Rotational levels of ¹²⁰Sn²⁸Si up to J = 80

For the ³Σ⁻ state of ¹²⁰Sn²⁸Si, with electron spin ignored, let ρ = r/(2.516 Å) > 0 be the scaled bond length and z = 1 − 1/ρ. At rotational quantum number J, in cm⁻¹,

H_J = 0.1174(−d²/dρ² + J(J + 1)/ρ²) + V, V = 260100z² − 264000z³ − 318000z⁴ − 721000z⁵ + 13000000z⁶.

The constant B = 0.1174 belongs to the reduced mass 22.684 u. V was fitted to CCSD(T)/def2-TZVPP energies from 2.29 to 2.90 Å (rms error 1 cm⁻¹ about its unrounded minimum) and made to keep a single well outside that range; the rounded numbers define H_J.

Bound the lowest eigenvalue E(J) for J ≤ 80, and the rotational constant B₀ = 0.1174⟨1/ρ²⟩ of the J = 0 state. All claims are about this model, not about experiment.

Bounds, including the coefficients of linear ones, the range of B₀'s percentage change and any figure marked "at least", are rounded outwards (lower ones down, upper ones up). Gaps and percentages come from the printed numbers.

By Sturm's theorem V ≥ 209200z² for all z < 1. The right side is Kratzer's potential, 209200/ρ² − 418400/ρ + 209200. Its 1/ρ² term joins the centrifugal one, leaving a Coulomb problem at any J. With g = 209200/0.1174 = 1781942.08 and n = ½ + √(g + (J + ½)²),

E(J) ≥ 209200·(1 − g/n²).

At J = 0, n = 1335.394126 and E ≥ 156.6; at J = 80, n = 1337.819082 and E ≥ 913.8. The curve 210000(z − 0.0004)² − 1, also under V and with its own g = 1788756.39, gives a lower bound β on the next level when n is raised by 1.

Trial functions ρ^p exp(−bρ) have rational moments. For J = 0 take p = 1486.8 and b = 1485, so that (2973.6 − k)⟨zᵏ⁺¹⟩ = (3.6 − 2k)⟨zᵏ⟩ + k⟨zᵏ⁻¹⟩ and ⟨z⟩ = 0.00121, ⟨z²⟩ = 0.000337057, ⟨z³⟩ = 7.694×10⁻⁷, ⟨z⁴⟩ = 3.398×10⁻⁷, ⟨z⁵⟩ = 5.33×10⁻¹⁰ and ⟨z⁶⟩ = 5.71×10⁻¹⁰. The kinetic energy is 0.1174·1485²/2972.6 = 87.0933 and ⟨V⟩ = 87.6686 − 0.2031 − 0.1080 − 0.0004 + 0.0074. The sum ε, rounded up below, is an upper bound, and with the variance σ² Temple's lower bound is ε − σ²/(β − ε).

J | Kratzer's bound | p | b | ε | σ² | β | Temple's bound
0 | 156.6 | 1486.8 | 1485 | 174.458 | 16.2 | 468.9 | 174.402
20 | 205.8 | 1486.05 | 1484 | 223.656 | 16.2 | 518 | 223.600
40 | 348.8 | 1485.9 | 1483 | 366.459 | 16.2 | 660.4 | 366.403
60 | 584.9 | 1484.2 | 1480 | 602.556 | 16.3 | 895.9 | 602.499
80 | 913.8 | 1482.1 | 1476 | 931.431 | 16.4 | 1223.7 | 931.374

At J = 80 the gap between the bounds, relative to the rotational energy 757.0, is 2.3% with Kratzer's curve (200 ms) and 0.0075% with Temple's (70 ms, given β). Mixing in the powers ρ^(p−2) to ρ^(p+2) gives [931.414491, 931.414504], or 1.7×10⁻⁶% (3 ms, given β, p and b), and with ρ^(p−4) to ρ^(p+4) the gap is 1.3×10⁻⁷% (5 ms). Those nine functions give 174.442137 ≤ E(0) ≤ 174.442138, 223.640287 ≤ E(20) ≤ 223.640288, 366.442983 ≤ E(40) ≤ 366.442984, 602.539332 ≤ E(60) ≤ 602.539333 and 931.414501 ≤ E(80) ≤ 931.414502.

H_J is linear in λ = J(J + 1), so E is a minimum of linear functions and concave in λ. It lies above the chord from λ = 0 to 6480, and below the line given by the J = 0 trial function, whose ⟨1/ρ²⟩ is 2970²/(2973.6·2972.6). For all 81 values of J at once,

174.442 + 0.116816λ ≤ E(J) ≤ 174.458 + 0.117156λ.

At J = 40 (λ = 1640) this reads 366.02024 ≤ E ≤ 366.59384. The chord loses 0.42 there, against 18 for Kratzer's curve.

B₀ is the slope at λ = 0, so it lies between the slopes of the chords on either side. The operator is just as well defined for the unphysical λ = ±¼. Thirteen functions give E ≥ 174.4128478030 at λ = −¼, E ≤ 174.4421379934 at 0 and E ≥ 174.4714281770 at ¼, so 0.117160734 ≤ B₀ ≤ 0.117160762. Zero-point motion thus changes the rotational constant of ¹²⁰Sn²⁸Si by −0.2039% to −0.2037%. Dunham's first-order estimate, with ω = 2√(0.1174·260100) and a₁ = −264000/260100 − 2, is B + 3B²(1 + a₁)/ω = 0.117161605, too high by at least 8.4×10⁻⁷.

Concavity also makes the rigid rotor E(0) + B₀λ an upper bound. Its certified excess, beside the usual centrifugal estimate (0.1174²/260100)λ², is:

J | excess | estimate
20 | [0.009357, 0.009372] | 0.00934748
40 | [0.142756, 0.142805] | 0.142523
60 | [0.71109, 0.71120] | 0.70984
80 | [2.22919, 2.22938] | 2.22508

At J = 80 the estimate is too low by at least 0.0041.

Gaps and ratios use the printed bounds unless stated. Intermediate decimals and uncertified values are each rounded from full precision.